Building a superpotential for a sum of two powers in two dimensions, one function at a time

In the continuum in two dimensions, H = −∇² + V(r) (ħ = 1, mass ½), with V(r) = r − 4/r^(3/2). Bound the lowest level E with m = 0 and with |m| = 2 by factorizing H. Errors are relative to the kinetic energy.

Bounds are rounded outwards (lower ones down, upper ones up). Errors come from the printed numbers, unless stated otherwise.

For m = 0 and any φ(r), let A = d/dr − 1/(2r) + φ. On reduced radial functions H = A†A + L, where L = V + φ′ + φ/r − φ², so E ≥ inf L (Barta), as A†A ≥ 0. If the solution of Au = 0 has a finite norm and energy, it gives the upper bound ⟨L⟩. Maximizing inf L is a convex problem. Of 33 candidate terms, each step adds the one that does best and can be rounded and proved in interval arithmetic, with near ties going to the shorter formula. A few of the others, picked by rank, are compared with it, using unrounded and uncertified optima. The tables give each step's bounds, L at a few radii, and the time to round and prove the lower bound. Errors are measured from the middle of the node count's interval.

1. Alone, 1/√r leaves an error of 130%. With φ = 12/√r, L = 2/r^(3/2) − 144/r + r ≥ −110592, tightest at r ≈ 0.00043.
2. Adding a constant removes 94% of the error. That gain would be 95% as large with r/√(0.000001 + r²), 73% with r e^(−40000r²) and under 1% with √r. With φ = 8/√r + 96, L = 32/r − 1536/√r − 9216 + r ≥ −27648, tightest at r ≈ 0.0017.
3. Adding 1/(0.005 + r) removes 87% of the error. That gain would be 93% as large with e^(−500r), 65% with r e^(−2500r²) and under 1% with √(0.02 + r). With φ = 8/√r + 121 − 0.215/(0.005 + r), L = 57/r − 1936/√r − 14641 + r − 0.215/(r(0.005 + r)) + 3.44/(√r (0.005 + r)) + 52.03/(0.005 + r) + 0.168775/(0.005 + r)² ≥ −23270, tightest at r ≈ 0.00087 and 0.0077.

A validated node count gives −22617.6 < E < −22617.5, with a kinetic energy near 67800.
step | lower | error | upper | error | L(0.0002) | L(0.0014) | L(0.0038) | L(0.0084) | L(0.02) | time
1 | −110592 | 130% | not found | – | −12893 | −64677 | −29357 | −14545 | −6493 | 10 ms
2 | −27648 | 7.4% | not found | – | 42172 | −27410 | −25712 | −22166 | −18477 | 20 ms
3 | −23270 | 0.96% | not found | – | −10242 | −23049 | −23043 | −23265 | −22586 | 40 ms

Refitting without one term multiplies the final unrounded error by ∞ (1/√r), 31 (a constant) and 8.0 (1/(0.005 + r)).

For |m| = 2, L = V + φ′ + 5φ/r − φ².

1. Alone, 1/√r leaves an error of 25%. Using 1/r^(3/4) instead would make it 1.5 times as large, and using 1/r instead would make it 2.0 times as large. With φ = 2/√r, L = 5/r^(3/2) − 4/r + r ≥ 1.55, tightest at r ≈ 1.5. Here u = r^(5/2) exp(−4√r).
2. Adding r/√(25 + r²) removes 97% of the error. That gain would be 98% as large with r/(25 + r²). With φ = 1.08/√r + 2.275r/√(25 + r²), L = 0.86/r^(3/2) − 1.1664/r + r + 13.65/√(25 + r²) − 4.914√r/√(25 + r²) − 5.175625r²/(25 + r²) − 2.275r²/(25 + r²)^(3/2) ≥ 2.183, tightest at r ≈ 1.2 and 2.8. Here u = r^(5/2) exp(−2.16√r − 2.275√(25 + r²)).
3. Adding r/(1 + r²) removes 78% of the error. That gain would be 92% as large with r e^(−r). With φ = 0.961/√r + 2.28r/√(25 + r²) + 0.184r/(1 + r²), L = 0.3245/r^(3/2) − 0.923521/r + r + 13.68/√(25 + r²) − 4.38216√r/√(25 + r²) + 1.104/(1 + r²) − 0.353648√r/(1 + r²) − 5.1984r²/(25 + r²) − 0.83904r²/((1 + r²)√(25 + r²)) − 2.28r²/(25 + r²)^(3/2) − 0.401856r²/(1 + r²)² ≥ 2.1968, tightest at r ≈ 1.3 and 2.5.

A validated node count gives 2.2007381 < E < 2.2007382, with a kinetic energy near 2.57.
step | lower | error | upper | error | L(0.5) | L(1.1) | L(1.8) | L(2.5) | L(4) | time
1 | 1.55 | 25% | 2.70 | 19% | 6.64 | 1.80 | 1.65 | 2.16 | 3.63 | 7 ms
2 | 2.183 | 0.69% | 2.20119 | 0.018% | 2.569 | 2.185 | 2.193 | 2.186 | 2.254 | 30 ms
3 | 2.1968 | 0.15% | 2.200814 | 0.0030% | 2.2060 | 2.1979 | 2.1990 | 2.1971 | 2.2875 | 60 ms

At step 3 the dual optimum (uncertified), the lowest-energy distribution that these terms can't rule out, puts probabilities 0.0140, 0.5137 and 0.4723 at r ≈ 0.3881, 1.233 and 2.533. Its ⟨r⟩ ≈ 1.84 and ⟨V⟩ ≈ −0.366 compare with the true 1.83 and −0.370.